A dilute two-dimensional Bose gas with four repulsive steps

Spinless bosons fill the plane, with ħ = mass = 1 and a pair potential v(r) that is 100 up to r = 0.4, 25 up to r = 0.6, 4 up to r = 0.8, 1 up to r = 1 and 0 beyond. We bound the ground-state energy per particle, e, in the thermodynamic limit, at the densities n = 0.00001, n = 2×10⁻⁷, n = 5×10⁻²⁴ and n = 5×10⁻⁴⁶.

Bounds on e are rounded outwards (lower ones down, upper ones up), and the gaps between them come from the printed numbers. Each k² is rounded down.

Solve ∇²f = vf outwards, with I₀(κr) and K₀(κr), κ = √v: κ = 10 gives f′/f = 8.635 at r = 0.4, κ = 5 gives f′/f = 4.563 at r = 0.6, κ = 2 gives f′/f = 2.362 at r = 0.8 and κ = 1 gives f′/f = 1.4633 at r = 1. Matching ln(r/a) gives the scattering length a = exp(−1/1.4633) = 0.5049. Energies marked * are in units of the dilute limit, 2πn/|ln na²|.

Dyson's lemma. If −∇²f + vf = k²f has f > 0 and f′ ≥ 0 up to R, then integrating along rays in the other particles' Voronoi cells gives H ≥ k²X/2, where X counts the particles with a neighbour within R. The others form a packing, so their share is at most 2/(√3 nR²) (Thue), and e ≥ k²(1 − share)/2.

From above, take such an f with f′(b) just above 0, scaled to 1 from b on. Its product over pairs has e = (n/2)∫g(v − ½∇²ln f) (Jackson–Feenberg). The bracket is nonnegative, and as f ≤ 1 the pair distribution obeys g ≤ f²/(1 − h)², with h = n∫(1 − f²). So e ≤ e₂/(1 − h)², where e₂ = (n/2)∫(f′² + vf²).

Quantity | n = 0.00001 | n = 2×10⁻⁷ | n = 5×10⁻²⁴ | n = 5×10⁻⁴⁶
na² | 2.55×10⁻⁶ | 5.10×10⁻⁸ | 1.27×10⁻²⁴ | 1.27×10⁻⁴⁶
R | 470 | 3400 | 6.7×10¹¹ | 6.7×10²²
k² | 0.00000148 | 2.14×10⁻⁸ | 1.63×10⁻²⁵ | 8.48×10⁻⁴⁸
packed share | 0.523 | 0.4994 | 0.514 | 0.5145
e* ≥ | 0.0723 | 0.0715 | 0.0693 | 0.0692
b | 150 | 1000 | 2×10¹¹ | 2×10²²
h | 0.06442 | 0.042596 | 0.0119 | 0.00607
e₂* | 1.17671 | 1.140458 | 1.0396 | 1.0203
e* ≤ | 1.3444 | 1.2442 | 1.0648 | 1.0329

Cells (Lieb–Yngvason). In Neumann cells of side ℓ, keep a share η of the kinetic energy, with gap Δ = ηπ²/(2ℓ²), and turn the rest into UX, with U = (1 − η)k²/2. In the constant state |0⟩ of p particles, let q be the chance that a pair is within R, and q₀ ≤ 1 its value without walls. Then ⟨X⟩ ≥ x = p(q/q₀)(1 − (1 − q₀)^(p−1)), and counting pairs gives ⟨X²⟩/⟨X⟩ ≤ w = min(p, p(p − 1)q[2 + (p − 2)(4q₀ + (p − 3)q)]/x). Since X ≥ X|0⟩⟨0|X/⟨X⟩, the cell's energy Eₚ is at least the smaller root of E² − (Δ + Uw)E + ΔUx, and E₁ = 0. If Eₚ ≥ μp − c up to a p at which Eₚ ≥ μp, superadditivity extends that to all p, and e ≥ μ − c/(nℓ²). The tables show a few p, and their x, w and Eₚ* use unrounded inputs.

n = 0.00001: ℓ = 440, R = 140, k² = 0.0000208 and η = 0.6 give Δ* = 3.14, U* = 0.853 and q = 0.2373. Take μ* = 0.2542.
p | 2 | 3 | 5
x | 0.4746 | 1.197 | 2.923
w | 2.000 | 3.000 | 5.000
Eₚ* | 0.2781 | 0.6325 | 1.277
Eₚ* − μ*p | −0.2303 | −0.1301 | 0.006
The worst of all p ≤ 5 is p = 1, so e* ≥ 0.2542 − 0.2542/1.936, which certifies 0.122.

n = 2×10⁻⁷: ℓ = 3300, R = 1000, k² = 2.91×10⁻⁷ and η = 0.58 give Δ* = 3.51, U* = 0.817 and q = 0.2185. Take μ* = 0.2579.
p | 2 | 4 | 6
x | 0.4370 | 1.938 | 3.716
w | 2.000 | 4.000 | 6.000
Eₚ* | 0.2563 | 0.9545 | 1.554
Eₚ* − μ*p | −0.2595 | −0.0771 | 0.0066
The worst of all p ≤ 6 is p = 2, so e* ≥ 0.2579 − 0.2595/2.178, which certifies 0.138.

n = 5×10⁻²⁴: ℓ = 6.3×10¹¹, R = 2.1×10¹¹, k² = 1.74×10⁻²⁴ and η = 0.29 give Δ* = 6.31, U* = 1.08 and q = 0.2565. Take μ* = 0.4343.
p | 2 | 4 | 6
x | 0.5129 | 2.128 | 3.893
w | 2.000 | 4.000 | 6.000
Eₚ* | 0.4357 | 1.610 | 2.608
Eₚ* − μ*p | −0.4329 | −0.1272 | 0.0022
The worst of all p ≤ 6 is p = 1, so e* ≥ 0.4343 − 0.4343/1.9845, which certifies 0.215.

n = 5×10⁻⁴⁶: ℓ = 7.4×10²², R = 1.8×10²², k² = 1.2×10⁻⁴⁶ and η = 0.35 give Δ* = 10.6, U* = 1.31 and q = 0.1493. Take μ* = 0.5012.
p | 2 | 6 | 9
x | 0.2985 | 3.095 | 5.832
w | 2.000 | 6.000 | 9.000
Eₚ* | 0.3218 | 2.736 | 4.541
Eₚ* − μ*p | −0.6806 | −0.2712 | 0.0302
The worst of all p ≤ 9 is p = 2, so e* ≥ 0.5012 − 0.6806/2.738, which certifies 0.252.

Result | n = 0.00001 | n = 2×10⁻⁷ | n = 5×10⁻²⁴ | n = 5×10⁻⁴⁶
e* ≥, cells reoptimized for Temple's Ux(Δ − Uw)/(Δ − Ux) | 0.0856 | 0.104 | 0.189 | 0.231
best gap/upper bound | 91% | 89% | 80% | 76%